A moment hierarchy for spins 1/2 on a ring of 7 linked triangles

All 21 sites have spin s = 1/2. H = Σ J Sᵢ·Sⱼ over 28 bonds:
J = 1 on the path 1–2–…–21, 1–3, 1–21, 4–6, 7–9, 10–12, 13–15, 16–18, 19–21
It has 2,097,152 states and 14 site symmetries. Enclose its ground-state energy E₀.

Bounds are rounded outwards (lower ones down, upper ones up). Gaps and percentages come from the printed bounds.

Luttinger–Tisza. As a matrix, J + diag(μ) ⪰ 0 for μ = 2 on {1,3,4,6,7,9,10,12,13,15,16,18,19,21} and 1 on {2,5,8,11,14,17,20}. Then H + ½Σ μSᵢ² is a sum of squares, and E₀ ≥ −½Σ μ s(s+1) = −½(14×2×0.75 + 7×1×0.75) ≥ −13.1250. With s² instead, unentangled states have ⟨H⟩ ≥ −4.3750.

Or split H into solvable pieces and their symmetry images, and add up the minima. S(A) sums the spins on the sites A:
  0.5 S(1,2,3)² ≥ 0.5×(1/2)×(3/2) = 0.375 [7 images]
  S₁·S₂₁ ≥ −(1/2)×(1/2 + 1) = −0.75; likewise S₃·S₄, S₆·S₇, S₉·S₁₀, S₁₂·S₁₃, S₁₅·S₁₆ and S₁₈·S₁₉
Subtract the squares' s(s+1) terms, 10.5×0.75 = 7.875. So E₀ ≥ 7×0.375 − 7×0.75 − 7.875 = −10.5. Luttinger–Tisza's optimum would make 0.5 S(1,2,3)² ≈ 0.00, below its minimum.

Singlets on 1–21, 3–4, 5–6, 7–8, 9–10, 11–12, 13–14, 15–16, 17–18, 19–20 give E₀ ≤ −10×0.75 = −7.5.

Matrix-product states of spin 1/2 keeping 10, 30 and 100 multiplets (1 s) certify E₀ ≤ −8.4220, −8.4331 and −8.4332. From below, minimize ⟨H⟩ over moments that obey ⟨O†O⟩ ≥ 0 for O in a growing span of operators, and two commutator conditions that any ground state meets. Quadratics are Sᵢ·Sⱼ, Sᵢ×Sⱼ and the symmetric traceless tensors SᵢᵃSⱼᵇ. Gaps are relative to the best trial energy, −8.4332:
  the identity and the 21 spins, which is Luttinger–Tisza with the best μ (20 moments, <0.1 s): E₀ ≥ −13.1250, gap 56%
  + quadratics on the 28 bonds (110 moments, <0.1 s): E₀ ≥ −8.8752, gap 5.2%
  + quadratics on 56 pairs within distance 2 (314 moments, 0.2 s): E₀ ≥ −8.7111, gap 3.3%
  + quadratics on all 210 pairs (1370 moments, 7 s): E₀ ≥ −8.5798, gap 1.7%
  + ⟨[H, Sᵢ·Sⱼ×Sₖ]⟩ = 0 (1370 moments, 6 s): E₀ ≥ −8.5732, gap 1.7%
  + ⟨[O†, [H, O]]⟩ ≥ 0 (1370 moments, 20 s): E₀ ≥ −8.5653, gap 1.6%
  + Sᵢ(Sⱼ·Sₖ) and Sᵢ·Sⱼ×Sₖ on connected sites (1888 moments, 20 s): E₀ ≥ −8.5022, gap 0.82%
So −0.40487 ≤ E₀/21 ≤ −0.40158. Entanglement gains at least −4.375 + 8.4332 = 4.0582, and the enclosure's width, 0.069, is 1.7% of that.

The quadratics gain 4.5452 in reaching −8.5798. That bound falls to −8.6305 (1% of the gain lost) without Sᵢ·Sⱼ, falls to −8.6432 (1% of the gain lost) without Sᵢ×Sⱼ and falls to −8.6138 (under 1% of the gain lost) without the tensors.

Uncertified mean ⟨Sᵢ·Sⱼ⟩ in the last relaxation (trial state in brackets), for 119 of the 210 pairs:
  distance 1: −0.346 (−0.339) on 14 pairs like 1–2, 0.013 (0.010) on 7 pairs like 1–3, −0.536 (−0.536) on 7 pairs like 1–21
  distance 2: −0.011 (−0.005) on 14 pairs like 1–4, 0.148 (0.147) on 14 pairs like 1–20
  distance 3: 0.057 (0.049) on 14 pairs like 1–5, −0.028 (−0.021) on 7 pairs like 1–6
  distance 4: 0.027 (0.021) on 14 pairs like 1–7
  distance 5: −0.022 (−0.014) on 14 pairs like 1–8
  distance 6: −0.002 (−0.002) on 14 pairs like 1–10
The pieces' gap of 25% arises as the trial state's unrounded correlations give 0.5 S(1,2,3)² ≈ 0.46 against 0.375 and S₁·S₂₁ ≈ −0.54 against −0.75.

With ⟨H⟩ at most the trial energy, quadratics and commutators certify that in any ground state ⟨Sᵢ·Sⱼ⟩, averaged over the 7 pairs like 1–3, is in [−0.133, 0.062], which leaves its sign open. Likewise S(S+1) ≤ 3, so the total spin is 1/2.